Lowest level of a quantum-well structure with 350 meV barriers

In this cross-section the outer rectangles reach to infinity. The inner columns are 3, 5 and 6 nm wide, and the inner rows, from the top, 8 and 4 nm high.

  1   [2]   3   [4]   5
  6   [7]  [8]  [9]  10
[11] [12]  13  [14]  15
 16   17   18   19   20

Brackets mark the well material, with V = 0 and effective mass m = 0.067. Elsewhere V = 350 meV and m = 0.1. Bound the lowest level E of −∇·c∇ + V in the plane, where c = (38.1/m) meV·nm², and its binding energy below the continuum of the quantum wells. Then bound the probabilities of some well-occupied rectangles.

Bounds, including those on the binding energy and probabilities, are rounded outwards (lower ones down, upper ones up). Gaps, binding energies and the probabilities' ranges come from the printed bounds.

In meV and nm, c = 568.7 in the well and 381.0 outside. Motion along any one column or row costs at least that line's one-dimensional lowest level ε.

line | well widths | ε ≥
column 1, 6, 11, 16 | 4 nm | 110
column 2, 7, 12, 17 | unbounded | 0
column 3, 8, 13, 18 | 8 nm | 45.3
column 4, 9, 14, 19 | unbounded | 0
column 5, 10, 15, 20 | no well | 350
row 1, 2, 3, 4, 5 | 3 nm and 6 nm | 67.3
row 6, 7, 8, 9, 10 | 14 nm | 19.1
row 11, 12, 13, 14, 15 | unbounded and 6 nm | 0
row 16, 17, 18, 19, 20 | no well | 350

The outermost lines put the continuum's edge between 67.396 and 67.397. With ε as the potential along the other axis, and the smaller c throughout, the adiabatic bound is E ≥ 32.1 by columns and 29.7 by rows. Hard walls around a 14×8 nm rectangle give E ≤ 568.7×65π²/3136 ≤ 116.4, too high to show binding.

Hersch's method gives each shared border its own number p, and adds p∫ψ² over that border to the energy on one side and −p∫ψ² on the other, which changes nothing in total. Each rectangle then separates into intervals with these Robin coefficients at their ends (c∂ψ/∂n + pψ = 0), and E is at least the lowest rectangle's level. The table gives each interval's two coefficients and its ground state, with rounded constants and coordinates measured within the rectangle, and adds up the exact levels, each rounded down.

rectangle | x ends: ground state | y ends: ground state | level ≥
1 | (open, −335): exp(0.879x) | (−45, open): exp(−0.118y) | 350 − 294.6 − 5.4 = 50.0
2 | (335, 155): cos(0.473x − 0.89) | (−210, open): exp(−0.369y) | 127.0 − 77.6 = 49.4
3 | (−155, −220): cosh(0.594x − 0.84) | (−250, open): exp(−0.656y) | 350 − 134.4 − 164.1 = 51.5
4 | (220, 335): sin(0.324(6−x) + 0.50) | (−80, open): exp(−0.141y) | 59.5 − 11.3 = 48.2
5 | (−335, open): exp(−0.879x) | (−35, open): exp(−0.0919y) | 350 − 294.6 − 3.3 = 52.1
6 | (open, −325): exp(0.853x) | (−80, 45): cosh(0.214(8−y) + 0.62) | 350 − 277.3 − 17.5 = 55.2
7 | (325, −90): sin(0.182x + 0.31) | (140, 210): sin(0.229(8−y) + 0.56) | 18.9 + 29.9 = 48.8
8 | (90, −20): cos(0.125x − 0.90) | (285, 250): sin(0.264y + 0.49) | 8.9 + 39.7 = 48.6
9 | (20, 340): sin(0.227(6−x) + 0.36) | (110, 80): cos(0.183y − 0.81) | 29.2 + 19.1 = 48.3
10 | (−340, open): exp(−0.892x) | (45, 35): cos(0.151y − 0.66) | 350 − 303.5 + 8.7 = 55.2
11 | (open, −110): exp(0.193x) | (335, 80): sin(0.353y + 0.54) | −21.3 + 70.7 = 49.4
12 | (110, 130): cos(0.356x − 0.50) | (370, −140): sinh(0.197y + 0.31) | 72.1 − 22.2 = 49.9
13 | (−130, −165): cosh(0.479x − 0.89) | (190, −285): cosh(0.749y + 0.80) | 350 − 87.3 − 213.7 = 49.0
14 | (165, 345): sin(0.309(6−x) + 0.47) | (365, −110): sinh(0.0870y + 0.14) | 54.2 − 4.4 = 49.8
15 | (−345, open): exp(−0.906x) | (240, −45): sin(0.177y + 0.27) | 350 − 312.5 + 11.9 = 49.4
16 | (open, −40): exp(0.105x) | (open, −335): exp(0.879y) | 350 − 4.2 − 294.6 = 51.2
17 | (40, 255): sin(0.419(3−x) + 0.56) | (open, −370): exp(0.971y) | 350 + 66.8 − 359.4 = 57.4
18 | (−255, −270): cosh(0.731x − 1.6) | (open, −190): exp(0.499y) | 350 − 203.5 − 94.8 = 51.7
19 | (270, 235): sin(0.358x + 0.47) | (open, −365): exp(0.958y) | 350 + 48.8 − 349.7 = 49.1
20 | (−235, open): exp(−0.617x) | (open, −240): exp(0.630y) | 350 − 145.0 − 151.2 = 53.8

Hence E ≥ 48.2, set by rectangle 4. Subdividing tightens this. Each row below uses the optimal p on its grid for the lower bound, and Rayleigh–Ritz with piecewise biquadratic functions for the upper one. Those end in exponential tails.

parts per inner side | per open side | numbers p | lower | upper | gap/binding | time
1 | 1 | 31 | 48.74 | 54.15 | 32% | 10 ms
2 | 2 | 142 | 49.73 | 50.83 | 6.5% | 30 ms
4 | 4 | 604 | 50.26 | 50.54 | 1.7% | 70 ms
8 | 8 | 2488 | 50.436 | 50.504 | 0.40% | 0.3 s
16 | 17 | 10676 | 50.484 | 50.502 | 0.11% | 2.4 s

It binds by 16.894 to 16.913 meV (the table divides by the first), where the adiabatic bound allows 35.3 and the certificate 19.2.

Add a potential ±v where the ground state has probability P. As a trial state it gives E(±v) ≤ E ± vP, so with E ≤ 50.502, Hersch's lower bounds on E(+v) and E(−v) confine P.

place | v | E(+v) ≥ | E(−v) ≥ | proved range of P | best trial state
9 | 5 | 52.407 | 48.346 | 38.1% to 43.2% | 40.7%
8 | 5 | 52.040 | 48.723 | 30.7% to 35.6% | 33.1%
4 | 5 | 50.912 | 49.860 | 8.2% to 12.9% | 10.4%
7 | 5 | 50.729 | 50.118 | 4.5% to 7.7% | 6.1%
the barrier | 5 | 50.634 | 50.234 | 2.6% to 5.4% | 4.0%